Partition function of an Ising ferromagnet on a small-world ring

Spins σ = ±1 on sites a to i have H = −ΣJσσ′ over 15 bonds.
J = 1: ab, ac, ah, bc, be, bg, de, ef, ei, fg, gh
J = 2: cd
J = 3: ai, bd, hi
Bound ln Z at kT = 4.

Bounds are rounded outwards (lower ones down, upper ones up), and the gaps between them come from the printed numbers.

As a trial state, keep only the tree ab, ai, bd, be, bg, cd, fg, hi. Correlations multiply along it, with t₁ = tanh(1/4) = 0.2449, t₂ = tanh(1/2) = 0.4621 and t₃ = tanh(3/4) = 0.6351, so the other bonds' J⟨σσ⟩ are: ac via bd, t₁t₂t₃; ah via i, t₃²; bc via d, t₂t₃; de via b, t₁t₃; ef via bg, t₁³; ei via ba, t₁²t₃; gh via bai, t₁²t₃². Gibbs–Bogoliubov adds (t₁t₃ + t₂t₃ + t₃² + t₁³ + t₁²t₃ + t₁t₂t₃ + t₁²t₃²)/T to 9 ln 2 + 4 ln cosh(1/4) + 3 ln cosh(3/4) + ln cosh(1/2), so ln Z ≥ 7.507. Retuning the tree's correlations gives 7.622, with be moving most, to 0.52.

If a random tree contains each bond with probability ρ, then H is the mean of tree models with couplings J/ρ, and convexity bounds ln Z from above. With the two trees
ac, ai, bc, bg, de, ef, ei, hi
ab, ah, ai, bd, be, cd, fg, gh
equally likely, ln Z ≤ 9 ln 2 + (11/2) ln cosh(1/2) + ln cosh(3/4) + ln cosh(3/2) + (1/2) ln cosh(1) ≤ 8.230. Weighting all spanning trees by Π|J| makes ρ = |J| times the effective resistance: it runs from about 0.34 on ah to about 0.73 on hi. The unrounded values give 8.163.

Any n sites can hold Σρ ≤ n − 1, and within that limit the best ρ evens out |J|/ρ. Taking the densest part each time, and then contracting it, gives ah, ai, hi, with Σ|J| = 7 for two tree bonds; then bc, bd, cd, with Σ|J| = 6 for two tree bonds; then ab, ac, be, de, ei, with Σ|J| = 5 for two tree bonds; then bg, ef, fg, gh, with Σ|J| = 4 for two tree bonds. So ln Z ≤ 9 ln 2 + 2 ln cosh(7/8) + 2 ln cosh(3/4) + 2 ln cosh(5/8) + 2 ln cosh(1/2) ≤ 8.047, whatever the signs.

Splitting Z by the relative signs of some spins merges them into one, which feels the sum of their fields. Each line bounds one branch's ln Z with its own best ρ, after any constant ΣJσσ′/T among the merged spins.
b = c: field 2a + 5d + e + g; 1/4 + 8 ln 2 + ln cosh(5/4) + 2 ln cosh(7/8) + 2 ln cosh(5/8) + 2 ln cosh(1/2) ≤ 7.723
b = −c: field d + e + g; −1/4 + 8 ln 2 + 2 ln cosh(7/8) + 5 ln cosh(2/5) ≤ 6.370
b = c = i: field 5a + 5d + 2e + g + 3h; 1/4 + 7 ln 2 + 2 ln cosh(5/4) + ln cosh(1) + ln cosh(3/4) + 2 ln cosh(1/2) ≤ 7.3058
b = c = −i: field −a + 5d + g − 3h; 1/4 + 7 ln 2 + ln cosh(5/4) + ln cosh(3/4) + 2 ln cosh(1/2) + 2 ln cosh(3/8) ≤ 6.3738
b = −c = i: field 3a + d + 2e + g + 3h; −1/4 + 7 ln 2 + 2 ln cosh(7/8) + 4 ln cosh(1/2) ≤ 5.7667
b = −c = −i: field −3a + d + g − 3h; −1/4 + 7 ln 2 + 2 ln cosh(7/8) + ln cosh(1/2) + 3 ln cosh(1/3) ≤ 5.5700
b = c = i = h: field 6a + 5d + 2e + 2g; 1 + 6 ln 2 + ln cosh(3/2) + ln cosh(5/4) + ln cosh(3/4) + 2 ln cosh(1/2) ≤ 7.149
b = c = i = −h: field 4a + 5d + 2e; −1/2 + 6 ln 2 + ln cosh(5/4) + ln cosh(1) + ln cosh(3/4) + 2 ln cosh(1/4) ≤ 5.049
b = c = −i = h: field 5d + 2g; −1/2 + 6 ln 2 + ln cosh(5/4) + ln cosh(1/2) + 2 ln cosh(3/8) ≤ 4.553
b = c = −i = −h: field −2a + 5d; 1 + 6 ln 2 + ln cosh(5/4) + ln cosh(1/2) + 3 ln cosh(1/4) ≤ 6.008
b = −c = i = h: field 4a + d + 2e + 2g; 1/2 + 6 ln 2 + ln cosh(1) + 4 ln cosh(1/2) ≤ 5.574
b = −c = i = −h: field 2a + d + 2e; −1 + 6 ln 2 + 3 ln cosh(1/2) + 2 ln cosh(1/4) ≤ 3.582
b = −c = −i = h: field −2a + d + 2g; −1 + 6 ln 2 + 2 ln cosh(1/2) + 3 ln cosh(1/3) ≤ 3.563
b = −c = −i = −h: field −4a + d; 1/2 + 6 ln 2 + ln cosh(1) + 4 ln cosh(1/4) ≤ 5.217
The table sums Z over these branches and those of further splits, giving each its own retuned tree for the lower bound. The spins are picked greedily for the upper bound, in an untimed search. Gaps are relative to ln Z − 9 ln 2, which by enumeration is 1.524.
spins merged | ln Z ≥ | ln Z ≤ | gap | time
bc | 7.660 | 7.953 | 19% | 0.08 s
bci | 7.717 | 7.885 | 11% | 0.1 s
bcih | 7.738 | 7.804 | 4.3% | 0.1 s
bcihd | 7.744 | 7.790 | 3.0% | 0.2 s
bcihdf | 7.762 | 7.763 | 0.066% | 0.04 s

Of four rings of 3 bonds, none is frustrated; of five rings of 4 bonds, none is frustrated. Enumeration gives the levels −22 (×2), −18 (×2), −16 (×4), −14 (×8), … and ln Z = 7.762. Bethe's choice ρ = 1 gives 7.473, which the bounds already show to be too low. At other temperatures, without branching, ln Z is bounded as follows.
T | tree ≥ | exact | reweighted ≤
16 | 6.31 | 6.32 | 6.37
8 | 6.54 | 6.60 | 6.72
2 | 11.96 | 12.02 | 12.27
1 | 22.71 | 22.72 | 22.75